Bounds on the magnetization curve of the spin-1/2 Heisenberg antiferromagnet on the ruby lattice with the diameters of its hexagons, J = (1, 1/2, 1)

Spins 1/2 sit on the infinite ruby lattice with the diameters of its hexagons. Its 2D cell has six sites (A1 to A6), and A3(0,1) is A3 shifted by (0,1) cells. Each cell's 15 bonds form three symmetry classes:
class 1, J₁ = 1: A1–A4, A1–A5, A2–A3, A2–A6, A3–A6, A4–A5 (making triangles)
class 2, J₂ = 1/2: A1–A2, A1–A3(0,1), A2–A4(−1,0), A3–A5(−1,0), A4–A6(0,1), A5–A6 (making hexagons)
class 3, J₃ = 1: A1–A6(−1,1), A2–A5(−1,1), A3–A4(−1,−1) (diameters, making dimers)
H = Σ J Sᵢ·Sⱼ − h Σ Sᶻᵢ counts each bond once, with ħ = 1. Bound the ground-state energy per site e at every h ≥ 0, and the field h* at which all spins become polarized.

Decimal bounds and ranges are rounded outwards (lower ends down, upper ends up). Gaps come from the rounded bounds.

Let c₁, c₂, c₃ be the mean of ⟨S·S⟩ over each class, and m that of ⟨Sᶻ⟩. Then e = c₁ + (1/2)c₂ + (1/2)c₃ − hm. A piece with total spin T has Tᶻ ≤ T, so any rising line under its levels, plotted against T, is an operator inequality in Tᶻ. Averaged over the piece's symmetry copies, it holds for these means in any state. S₁, S₂, … are a piece's spins as listed, and a sum of spins shares its letter with its quantum number.

The bond A1–A4 has levels −3/4, 1/4 at T = 0, 1, so c₁ ≥ max[−3/4, 2m − 3/4].
The bond A1–A2 likewise gives c₂ ≥ max[−3/4, 2m − 3/4].
The bond A1–A6(−1,1) likewise gives c₃ ≥ max[−3/4, 2m − 3/4].
(a) On the triangle {A1, A4, A5}, T = S₁+S₂+S₃ gives S₁·S₂ + S₁·S₃ + S₂·S₃ = (1/2)T(T+1) − 9/8. Its lowest level for each T is −3/4, 3/4 at T = 1/2, 3/2, and Tᶻ averages to 3m. So
  3c₁ ≥ max[−3/4, (9/2)m − 3/2].
(b) On the square {A1, A4(−1,0), A3(0,1), A6(−1,1)} (opposite corners first), K = S₁+S₂, L = S₃+S₄ and T = K+L give K·L = (1/2)T(T+1) − (1/2)L(L+1) − (1/2)K(K+1). Its lowest level for each T is −2, −1, 1 at T = 0, 1, 2, and Tᶻ averages to 4m. So
  2c₂ + 2c₃ ≥ max[−2, 4m − 2, 8m − 3].

Minimizing e under these, with c₁ ≤ 1/4, c₂ ≤ 1/4, c₃ ≤ 1/4 and |m| ≤ 1/2, gives a broken line:
h | optimal c₁, c₂, c₃ | optimal m | e ≥
0 to 1 | −1/4, −1/4, −3/4 | 0 | −3/4
1 to 5/2 | −1/4, −1/4, −5/12 | 1/6 | −7/12 − (1/6)h
5/2 to 7/2 | −1/8, −1/4, −1/4 | 1/4 | −3/8 − (1/4)h
above 7/2 | 1/4, 1/4, 1/4 | 1/2 | 1/2 − (1/2)h
As e is concave in h, and its slope is at least −1/2, only the corners need proof, each by a positive combination of the inequalities:
  h = 0: e = c₁ + (1/2)(c₂ + c₃) ≥ −1/4 − 1/2 = −3/4
  h = 1: e = c₁ + (1/2)(c₂ + c₃ − 2m) ≥ −1/4 − 1/2 = −3/4
  h = 5/2: e = (1/2)(2c₁ − 3m) + (1/2)(c₂ + c₃ − 2m) ≥ −1/2 − 1/2 = −1
  h = 7/2: e = (1/2)(c₂ − 2m) + (1/2)(c₃ − 2m) + (1/2)(2c₁ − 3m) ≥ −3/8 − 3/8 − 1/2 = −5/4

Trial states give upper bounds. In the cone state the spins have azimuth 0° at A1, 180° at A2, 60° at A3, 240° at A4, 120° at A5, 300° at A6, advancing by 240° and 120° per cell along the axes, and one polar angle θ. So e ≤ −(3/8) sin²θ + (1/2) cos²θ − (1/2)h cos θ, which is least at cos θ = (2/7)h, up to 1.
State 1 has each class-3 bond at its lowest level with T = Tᶻ = 0: c₁ = 0, c₂ = 0, c₃ = −3/4 and m = 0, so e ≤ −3/8.
State 2 has all spins up: c₁ = 1/4, c₂ = 1/4, c₃ = 1/4 and m = 1/2, so e ≤ 1/2 − (1/2)h.

The pieces are added one at a time below. Gaps are relative to 0.375, the size of the trial energy at h = 0. The last column is what the inequalities allow once e is at most the trial energy, before that is rounded.
h | e ≥ from bonds | with (a) | with (b) | e ≤ | gap | m over its saturated value
0 | −1.500 | −1.000 | −0.750 | −0.375 (state 1) | 100% | ≤ 0.50
0.5 | −1.500 | −1.000 | −0.750 | −0.392 (cone) | 95% | ≤ 0.58
1 | −1.500 | −1.000 | −0.750 | −0.446 (cone) | 81% | ≤ 0.65
1.5 | −1.500 | −1.000 | −0.834 | −0.535 (cone) | 80% | ≤ 0.72
2 | −1.500 | −1.000 | −0.917 | −0.660 (cone) | 69% | ≤ 0.79
2.5 | −1.500 | −1.084 | −1.000 | −0.821 (cone) | 48% | 0.09 to 0.86
3 | −1.500 | −1.167 | −1.125 | −1.017 (cone) | 29% | 0.26 to 0.93

Above h = 7/2 the lower bound equals the polarized state's energy, so h* ≤ 7/2 = 3.5. The cone is lower than that state up to h = 7/2. So h* = 7/2 exactly.